Weighted Anderson clusters for a spin-(½, 2, ½) Heisenberg strip with three sites, one triangle and three squares per cell

Each cell n ∈ ℤ has spins aₙ, bₙ and cₙ of lengths ½, 2 and ½ (ħ = 1), and

H = Σₙ [aₙ·bₙ + aₙ·cₙ + aₙ·aₙ₊₁ + bₙ·cₙ + cₙ·bₙ₊₁ + cₙ·aₙ₊₂].

Bound the ground-state energy per cell, e, by sharing each coupling among its copies in a finite cluster, equally and then optimally.

Gaps come from the printed, rounded bounds.

If the translates of K add up to H, then e is at least K's lowest level. All bounds are verified and rounded outwards. On the consecutive sites c₁, a₂, b₂, c₂, a₃ (written c₁…a₃), equal shares give

K = a₂·b₂ + a₂·c₂ + a₂·a₃ + b₂·c₂ + c₁·b₂ + c₁·a₃.

For total spin 1, with c₁ + a₂, c₁ + a₂ + b₂ and c₁ + a₂ + b₂ + c₂ of lengths (1, 1, ½), (1, 1, 3/2), (0, 2, 3/2) or (1, 2, 3/2), the matrix is [[−53/12, √2/6, 0, −√2/2], [√2/6, −47/24, −√6/8, 5/8], [0, −√6/8, −3/2, −√6/8], [−√2/2, 5/8, −√6/8, −21/8]]. The sectors of K begin at −3.75 for total spin 0 (1 multiplet), −4.732 for 1 (4), −2.953 for 2 (6), −0.111 for 3 (4) and 3.75 for 4 (1). So e ≥ −4.732.

On c₁…b₃, equal shares give

K = (1/2) (a₂·b₂ + a₃·b₃ + c₁·b₂ + c₂·b₃) + a₂·c₂ + a₂·a₃ + b₂·c₂ + c₁·a₃.

The lowest sectors of K begin at −2.912 for total spin 0 (6 multiplets), −3.761 for 1 (14), −3.947 for 2 (16) and −3.792 for 3 (15). So e ≥ −3.947.

The lowest multiplet has ⟨a₂·b₂⟩ = −1.27 and ⟨a₃·b₃⟩ = −1.21; ⟨c₁·b₂⟩ = −1.41 and ⟨c₂·b₃⟩ = −0.70. To first order, moving part of a positive coupling to a copy with a higher mean raises the level. Optimizing and rounding gives

K = 0.45 a₂·b₂ + 0.55 a₃·b₃ + a₂·c₂ + a₂·a₃ + b₂·c₂ + 0.25 c₁·b₂ + 0.75 c₂·b₃ + c₁·a₃.

The lowest sectors of K begin at −3.486 for total spin 1, −3.806 for 2, −3.820 for 3 and −3.262 for 4. So e ≥ −3.820. This cluster's −3.813 in the table below uses the shares before rounding.

Matrix-product states of bond dimension χ give e ≤ −3.327 (χ = 2), −3.546 (χ = 4), −3.582 (χ = 8) and −3.585 (χ = 16 to 48). For 8 of the 13 clusters tried, picked by their results, the table has the lower bound with equal shares, that level's total spin, and the bound with optimized shares. A gap is the distance to −3.585 as a fraction of |e| ≈ 3.585.

cluster | spins | states | equal shares | total spin | gap | optimized | gap | time
c₁…a₃ | 5 | 80 | −4.732 | 1 | 32% | −4.732 | 32% | 0.01 s
c₁…b₃ | 6 | 400 | −3.947 | 2 | 10% | −3.813 | 6.4% | 0.05 s
b₁…b₃ | 7 | 2000 | −3.907 | 3 | 9.0% | −3.793 | 5.8% | 0.1 s
c₁…a₄ | 8 | 1600 | −4.139 | 2 | 15% | −3.760 | 4.9% | 0.1 s
a₁…b₃ | 8 | 4000 | −3.705 | 7/2 | 3.3% | −3.676 | 2.5% | 0.3 s
b₁…c₃ | 8 | 4000 | −4.018 | 5/2 | 12% | −3.786 | 5.6% | 0.3 s
c₁…b₄ | 9 | 8000 | −3.772 | 3 | 5.2% | −3.640 | 1.5% | 0.6 s
c₁…c₄ | 10 | 16000 | −3.865 | 5/2 | 7.8% | −3.640 | 1.5% | 2 s

So −3.640 ≤ e ≤ −3.585. The lower bound comes from the row c₁…b₄, by a separate certificate that is not printed.

On c₁…c₄, the rounded shares below, listed from left to right, prove e ≥ −3.641. This cluster's −3.640 in the table above uses the shares before rounding. At the optimum, some state of the lowest level gives all copies of a term one mean. The means are uncertified.

term | copies' means at equal shares | new shares | common mean at the optimum | trial state
aₙ·bₙ | −1.41, −1.22, −1.33 | 0.2, 0.54, 0.26 | −1.303 | −1.398
aₙ·cₙ | 0.09, 0.06, 0.21 | 0.33, 0.68, −0.01 | 0.090 | 0.114
aₙ·aₙ₊₁ | −0.18, −0.18 | 0.56, 0.44 | −0.142 | −0.074
bₙ·cₙ | −0.89, −0.91, −1.49 | 0.51, 0.49, 0 | −1.012 | −1.007
cₙ·bₙ₊₁ | −1.45, −1.16, −1.18 | 0.06, 0.55, 0.39 | −1.179 | −1.212
cₙ·aₙ₊₂ | −0.15, −0.10 | 0.34, 0.66 | −0.094 | −0.008

With coupling J on cₙ·aₙ₊₂, the cluster c₁…b₃ has these rounded best shares. The upper bounds use χ ≤ 16.

J | equal-share bound | shares of aₙ·bₙ | cₙ·bₙ₊₁ | e ≥ | e ≤
0.25 | −3.860 | 0.6, 0.4 | 0.1, 0.9 | −3.675 | −3.606
0.5 | −3.873 | 0.5, 0.5 | 0.1, 0.9 | −3.700 | −3.593
1.5 | −4.089 | 0.4, 0.6 | 0.38, 0.62 | −4.002 | −3.603
2 | −4.291 | 0.35, 0.65 | 0.45, 0.55 | −4.219 | −3.652